The low levels of HeH₈⁹⁺ as a nonagon

Nuclei 1–9, of charges 1, 1, 1, 2, 1, 1, 1, 1, 1, are fixed in order around a regular nonagon of side 0.6 about the origin of the xy plane, with 1 on the x axis. An electron in ℝ³, at distances r₁, …, r₉ from them, has H = −½Δ − 1/r₁ − 1/r₂ − 1/r₃ − 2/r₄ − 1/r₅ − … − 1/r₉ in atomic units. Which levels lie below −4.805, and in what order?

Bounds are rounded outwards (lower ones down, upper ones up). Gaps come from the printed bounds.

The point group C₂v makes the sites within {1,7}, {2,6}, {3,5} and {8,9} equivalent. Its 4 symmetry sectors are named here by a function that belongs to each, about the centroid, (s) being the invariant one and φ the azimuth. The second level of (s) is called 2(s). One s orbital on each of the 9 sites spans 5×(s) and 4×(sin 3φ), and the 27 p orbitals span 9×(s), 5×(z), 9×(sin 3φ) and 4×(z sin 3φ).

The table gives the distances Rᵢⱼ and, from their unrounded values, the potential of the other charges Zⱼ and ⟨H⟩ (rounded up) in each nucleus's own 1s orbital.
site | to 1,7 | to 2,6 | to 3,5 | to 4 | to 8,9 | Σ Zⱼ/Rᵢⱼ | 1s energy
1 | 1.52 | 0.6, 1.73 | 1.13, 1.73 | 1.52 | 0.6, 1.13 | 8.24 | −6.39
2 | 0.6, 1.73 | 1.73 | 0.6, 1.52 | 1.13 | 1.13, 1.52 | 8.47 | −6.50
3 | 1.13, 1.73 | 0.6, 1.52 | 1.13 | 0.6 | 1.52, 1.73 | 9.25 | −6.68
4 | 1.52 (×2) | 1.13 (×2) | 0.6 (×2) | – | 1.73 (×2) | 7.58 | −8.83
8 | 0.6, 1.13 | 1.13, 1.52 | 1.52, 1.73 | 1.73 | 0.6 | 8.16 | −6.34

By Birman–Schwinger, the levels below −(3.1)²/2 are as many as the eigenvalues above 3.1 of Σ ZᵢPᵢₙ/n, where Zᵢ is site i's charge and Pᵢₙ projects on its shell n of Sturmians (hydrogen orbitals with exponent 3.1) in the inner product of −½Δ + 4.805. Past shell N, replacing 1/n by 0 can only lower that count, and by 1/(N+1) only raise it. The larger count is finite once 10/(N+1) < 3.1, from N = 3 on. Interval arithmetic gives these numbers of levels in each sector, and of states in all:
N | (s) | (z) | (sin 3φ) | others | states | time
2 | ≥1 | ≥0 | ≥0 | ≥0 | ≥1 | 20 ms
3 | 2–6 | 0–2 | 1–3 | 0–1 | 3–12 | 70 ms
4 | 2–4 | 1 | 1–2 | 0 | 4–7 | 90 ms
6 | 4 | 1 | 2 | 0 | 7 | 0.2 s
So exactly 7 states, not counting spin, lie below −4.805.

Moving the exponent from 3.1 until a count changes encloses each level E.
level | N=4 (0.4 s) | N=6 (0.8 s) | N=10 (10 s) | functions | last gap/(−E)
1(s) | [−9.94, −9.20] | [−9.79, −9.64] | [−9.756, −9.729] | 1005 | 0.3%
2(s) | [−8.26, −7.19] | [−8.09, −7.90] | [−8.048, −8.018] | 1005 | 0.4%
3(s) | [−6.19, −4.32] | [−5.88, −5.57] | [−5.808, −5.766] | 1005 | 0.7%
4(s) | [−5.23, −4.22] | [−5.108, −5.008] | [−5.0912, −5.0830] | 1005 | 0.2%
1(z) | [−5.95, −5.57] | [−5.895, −5.853] | [−5.8878, −5.8846] | 755 | 0.05%
1(sin 3φ) | [−7.77, −6.88] | [−7.65, −7.52] | [−7.627, −7.610] | 975 | 0.2%
2(sin 3φ) | [−5.93, −4.13] | [−5.68, −5.42] | [−5.627, −5.600] | 975 | 0.5%
Of 14 pairs of levels in different sectors, these columns order 9, 12 and 14. N = 10 proves 1(s) < 2(s) < 1(sin 3φ) < 1(z) < 3(s) < 2(sin 3φ) < 4(s).

The first excitation, to 2(s), costs between 1.68 and 1.74.

With all lengths times 2, N = 10 gives 1(s) in [−5.96, −5.82], 2(s) in [−4.978, −4.936], 1(sin 3φ) in [−4.827, −4.796], 1(z) in [−3.7776, −3.7686], 3(s) in [−4.354, −4.277], 2(sin 3φ) in [−4.200, −4.154] and 4(s) in [−3.744, −3.708]. So on the way 1(z) crosses 3(s) and 1(z) crosses 2(sin 3φ).